The ground-state spin of spins 3/2 on a tetrakis hexahedron

All 14 sites have spin s = 3/2. H = Σ J Sᵢ·Sⱼ over 36 bonds:
J = 1 on the path 1–2–…–14, 1–4, 1–6, 1–7, 2–4, 2–7, 2–12, 2–13, 3–10, 3–12, 4–6, 4–10, 5–9, 5–10, 6–8, 6–9, 7–13, 7–14, 8–14, 9–11, 9–14, 10–12, 11–14, 12–14
Without diagonalizing, which total spin from 0 to 21 has the least energy E(S)? M is the total Sᶻ.

Bounds are rounded outwards (lower ones down, upper ones up). Differences and the percentage come from the printed bounds.

Lieb–Mattis fails on the loop 1–2–4–1, with its 3 antiferromagnetic bonds. A best collinear state turns 4, 7, 9, 12 down and frustrates 12 bonds, for an energy −81 + 2×27 = −27 and |M| = 9. Others tie with it at |M| = 0, 3 and 6.

S(A) sums the spins on the sites A, and a ⊗ b → c gives the sizes of two spins and of their sum. In a coupled state Sᵢ acts as gᵢS(A) (projection theorem), with g = 1 at first. Joining A to B adds the energy K times the product S(A)·S(B), where K = Σ J gᵢgⱼ over the bonds between them:
  Align S(1,3,5,8,11,13) to 9: g = 1/6.
  Align S(2,6,10,14) to 6: g = 1/4.
  Align S(4,7,9,12) to 6: g = 1/4.
  S(2,6,10,14) with S(4,7,9,12), 6 ⊗ 6 → 6: product (42 − 42 − 42)/2 = −21, K = 12×1×(1/4)×(1/4) = 0.75, energy −15.75; g scales by 1/2 and 1/2.
  S(1,3,5,8,11,13) with S(2,4,6,7,9,10,12,14), 9 ⊗ 6 → 3: product (12 − 90 − 42)/2 = −60, K = 24×1×(1/8)×(1/6) = 0.5, energy −30.
So min E ≤ −15.75 − 30 = −45.75, with S = 3. A matrix-product state certifies E(2) ≤ −48.244. Any sector with a lower bound above that is out.

Split H − 4.5M into solvable pieces and their symmetry images, whose minima add up to a lower bound. M′ is a piece's own M:
  0.25 S(1,2,4)² − 0.75M′ is least at spin 1/2: 0.25×0.75 − 0.75×(1/2) = −0.1875 [24 images]
Bonds in several pieces get their full J: 2×0.5 = 1 on 1–2, 2–4 (and bonds equivalent by symmetry). The pieces' fields total 4×0.75 = 3 on 1, 3, 5, 8, 11, 13; 6×0.75 = 4.5 on 2, 4, 6, 7, 9, 10, 12, 14. The field missing on single spins costs at most 6×1.5×(3/2) = 13.5. Subtract the squares' s(s+1) terms, 67.5. The sum is −24×0.1875 − 13.5 − 67.5 = −85.5, so at M = S, E(S) ≥ −85.5 + 4.5S. That reaches −48.244 at S ≈ 8.28, and excludes S ≥ 9.

A moment bound minimizes ⟨H⟩ requiring only ⟨O†O⟩ ≥ 0 for spin polynomials O of a given degree (at degree 3, scalars and vectors on connected sites), and that S² acts as S(S+1) in the moments used. Optimality adds two facts about a sector's lowest state: ⟨[H, Sᵢ·Sⱼ×Sₖ]⟩ = 0, and ⟨[O, [H, O]]⟩ ≥ 0 for O = Σ c Sᵢ·Sⱼ. Certified bounds on E(S) (costs are for S = 2), with a dash where one wasn't run:
S | multiplets | degree 1 (7 moments, <0.1 s) ≥ | degree 2 (145, 0.1 s) ≥ | + optimality (145, 0.3 s) ≥ | + degree 3 (1409, 5 s) ≥ | trial ≤
0 | 679,172 | −61.876 | −46.969 | – | – | –
1 | 1,933,204 | −65.233 | −48.438 | −48.314 | −47.777 | −47.545
2 | 2,899,806 | −66.741 | −49.183 | −49.052 | −48.482 | −48.244
3 | 3,464,006 | −67.438 | −49.194 | −49.056 | −48.467 | −48.234
4 | 3,599,946 | −67.366 | −48.468 | −48.324 | −47.730 | –
5 | 3,365,362 | −66.535 | −47.000 | – | – | –
6 | 2,874,456 | −64.950 | −44.790 | – | – | –
7 | 2,260,856 | −62.613 | −41.832 | – | – | –
8 | 1,643,656 | −59.523 | −38.110 | – | – | –
The spins not listed are already excluded.

Degree 1 removes none; degree 2 removes S = 0 and 5 to 8; optimality removes none; degree 3 removes S = 1 and 4. E(2) is enclosed to 0.238 (0.49% of 48.244). The bounds don't decide between S = 2 and 3. The trial energy for S = 3 is 0.01 above that for 2, and E(3) is enclosed to 0.233.

Uncertified mean ⟨Sᶻᵢ⟩ at M = S = 2 in the last relaxation (trial state in brackets): 1.06 (1.06) on {1,3,5,8,11,13}, −0.55 (−0.55) on {2,4,6,7,9,10,12,14}. Over all sites they add up to M, apart from rounding.